Onsager's bound for 100 ions in a quartic trap

100 classical point ions move in three dimensions, each of charge q = 1. A pair at distance r has the energy qq′/r, and the trap gives each particle ρ⁴/4, where ρ is its distance from the centre. Enclose the lowest energy E₀.

Bounds are rounded outwards (lower ones down, upper ones up). Gaps come from the printed bounds.

Onsager's idea is to smear each charge over a ball of radius a. By Newton's theorem that can only lower the repulsions, and it adds the self-energy 3q²/(5a). The result is a charged fluid, whose energy is convex in its density, so it can't lie below the fluid's equilibrium.

Averaging over the ball takes ρ² to ρ² + (3/5)a² and ρ⁴ to ρ⁴ + 2a²ρ² + (3/7)a⁴. With a = 0.51 (the best in a scan by steps of 0.01), a ball in the well W = ρ⁴/4 − 0.2601ρ²/2 thus has the true trap energy minus 0.013047. In equilibrium Gauss's law puts the charge y = ρ²W′ = ρ⁵ − 0.2601ρ³ within ρ, so the fluid runs from ρ = 0.51 to R = 2.53277, where y = 100. Its energy ∫ (y/ρ + W) dy is the rise of 0.694444ρ⁹ − 0.418018ρ⁷ + 0.0608868ρ⁵ between them, which is 2705.34 with the unrounded edges and coefficients. Correcting 100 trap energies, and removing 100 self-energies of 1.1765, gives E₀ ≥ 2588.99. These other radii do worse:
a | coefficient of ρ²/2 | inner edge | outer edge | self-energy | lower bound
0.21 | −0.0441 | 0.21 | 2.515 | 2.8571 | 2468.9
0.31 | −0.0961 | 0.31 | 2.52 | 1.9355 | 2549.5
0.41 | −0.1681 | 0.41 | 2.525 | 1.4634 | 2580.6
0.61 | −0.3721 | 0.61 | 2.542 | 0.9836 | 2583.6
0.71 | −0.5041 | 0.71 | 2.553 | 0.8451 | 2568.8
0.91 | −0.8281 | 0.91 | 2.58 | 0.6593 | 2518.1

The best of 300 numerical descents gives 2588.99 ≤ E₀ ≤ 2594.49. Its particles lie at these ρ:
fluid | crystal | 2a | median distance to the nearest particle
0.51–2.53 | 12 at 1.34–1.35, 88 at 2.17–2.24 | 1.02 | 0.83

Overlapping balls account for 7.7% of the gap (uncertified, from unrounded values): 278 pairs within 1.02, the closest at 0.80. The rest is the smeared crystal's energy above the fluid's. Relative to the correlation energy, 170.1, by which the crystal undercuts the 2764.63 of a fluid in the true trap, the gap is 3.2%.